A one-dimensional cluster A₃B₂ with contact forces

The real line holds three bosons A of mass 2 and two bosons B of mass 1. H = Σpᵢ²/2mᵢ + Σgᵢⱼδ(xᵢ − xⱼ) over ten pairs (ħ = 1), where g(AA) = −2, g(AB) = −1 and g(BB) = −2. Is A₃B₂ stable, and where is the bottom E of its spectrum?

Decimal bounds, including those on the margin of stability, are rounded outwards (lower ones down, upper ones up). Percentages come from the printed bounds.

A pair of reduced mass μ has the cusp exp(−κ|x|), with κ = −μg: κ(AA) = 2 × 1 = 2, κ(AB) = 1 × 2/3 = 2/3 and κ(BB) = 2 × 1/2 = 1. So A₂ is bound at −½ × 2 × 2 = −2, AB is bound at −½ × 2/3 × 1 = −1/3 and B₂ is bound at −½ × 1 × 2 = −1.

Hall–Post: the internal kinetic energy is the sum of the pairs' relative ones with weights (mᵢ + mⱼ)/8, and each weight divides that pair's energy. That gives E ≥ −3 × 2/(1/2) − 6 × (1/3)/(3/8) − 1/(1/4) = −64/3 ≥ −21.3334.

Barta: E is at least the least Hψ/ψ of any positive ψ. The product ψ of the ten cusps cancels every δ, and decays in each gap at the rate a = Σκ of the pairs spanning it. With vᵢ = −∂ᵢ ln ψ/mᵢ, the six orderings up to reflection have
ordering | a | v | Hψ/ψ = −Σ½mv² | probability
AAABB | 16/3, 20/3, 4, 3 | −8/3, −2/3, 4/3, 1, 3 | −64/9 − 4/9 − 16/9 − 1/2 − 9/2 = −43/3 | 0.3253
AABAB | 16/3, 20/3, 7, 3 | −8/3, −2/3, −1/3, 2, 3 | −64/9 − 4/9 − 1/18 − 4 − 9/2 = −145/9 | 0.1859
AABBA | 16/3, 20/3, 7, 16/3 | −8/3, −2/3, −1/3, 5/3, 8/3 | −64/9 − 4/9 − 1/18 − 25/18 − 64/9 = −145/9 | 0.1046
ABAAB | 16/3, 7, 7, 3 | −8/3, −5/3, 0, 2, 3 | −64/9 − 25/18 − 4 − 9/2 = −17 | 0.1770
ABABA | 16/3, 7, 7, 16/3 | −8/3, −5/3, 0, 5/3, 8/3 | −64/9 − 25/18 − 25/18 − 64/9 = −17 | 0.0498
BAAAB | 3, 7, 7, 3 | −3, −2, 0, 2, 3 | −9/2 − 4 − 4 − 9/2 = −17 | 0.1574
The least value, in ABAAB, ABABA and BAAAB, proves E ≥ −17. The probabilities go as 1/Πa, halved for ABABA and BAAAB with no separate mirror image, and averaging with their unrounded values gives E ≤ −258227/16267 ≤ −15.8742.

The v need not be a gradient. Squaring ∂ᵢ + mᵢvᵢ proves E ≥ −max Σ½mv² whenever the separation speeds of two neighbours, before and after their exchange, add up to at least −2g: 4 for AA, 2 for AB and 4 for BB. The optimum rounds to this, with v reversed and negated in mirror images.
ordering | v | Σ½mv²
AAABB | −2.76, −0.76, 1.24, 1.28, 3.28 | 15.9312
AABAB | −2.69, −0.69, −0.06, 1.9, 3.03 | 15.91445
AABBA | −2.67, −0.67, −0.26, 1.74, 2.61 | 15.9375
ABAAB | −2.62, −1.44, −0.07, 1.93, 2.93 | 15.92345
ABABA | −2.59, −1.59, 0, 1.59, 2.59 | 15.9443
BAAAB | −2.82, −2, 0, 2, 2.82 | 15.9524
In AAABB, for instance, AA has 2 × 2 = 4, AB has 0.04 + 1.96 = 2 with AABAB and BB has 2 × 2 = 4. Hence E ≥ −15.9524.

For an upper bound, let the rate in a gap depend freely on the two groups that it separates: a = 5.4 for A–A₂B₂, 3 for B–A₃B, 6.8 for A₂–AB₂, 6.9 for AB–A₂B and 4.3 for B₂–A₃.
ordering | probability | v | Σ½mv² | contacts Σga
AAABB | 0.3024 | −2.7, −0.7, 1.25, 1.3, 3 | 14.69 | −10.8 − 13.6 − 4.3 − 6 = −34.7
AABAB | 0.1885 | −2.7, −0.7, −0.1, 1.95, 3 | 16.09 | −10.8 − 6.8 − 6.9 − 3 = −27.5
AABBA | 0.1047 | −2.7, −0.7, −0.1, 1.5, 2.7 | 16.20 | −10.8 − 6.8 − 13.8 − 5.4 = −36.8
ABAAB | 0.1857 | −2.7, −1.5, 0, 1.95, 3 | 16.72 | −5.4 − 6.9 − 13.8 − 3 = −29.1
ABABA | 0.0516 | −2.7, −1.5, 0, 1.5, 2.7 | 16.83 | −5.4 − 6.9 − 6.9 − 5.4 = −24.6
BAAAB | 0.1671 | −3, −1.95, 0, 1.95, 3 | 16.61 | −3 − 13.8 − 13.8 − 3 = −33.6
The unrounded entries give E ≤ −15.9003, and sums of 3, 8 and 24 such functions, with identical particles told apart and then symmetrized, give −15.9071, −15.9150 and −15.9170 (3.8 s).

Against E ≤ −15.9170, relative gaps are 34% for Hall–Post, 6.8% for Barta and 0.093% for the unrounded v, whose bound is −15.9318 (20 ms). Uncertified, the optimum's multipliers (and the trial state) give probability 0.281 (0.292) to AAABB, 0.188 (0.187) to AABAB and 0.191 (0.187) to ABAAB, the trial state's three likeliest orderings, while ⟨δ⟩ is 2.95 (2.94) for AA, 1.80 (1.81) for AB and 1.68 (1.67) for BB.

The same bound on the fragments gives thresholds of at least −10.6093 for B + A₃B, −9 for B₂ + A₃, at least −6.4987 for A + A₂B₂, at least −4.1672 for A₂ + AB₂ and at least −3.5368 for AB + A₂B. So A₃B₂ is stable, by at least 5.3077, or about 33% of |E|.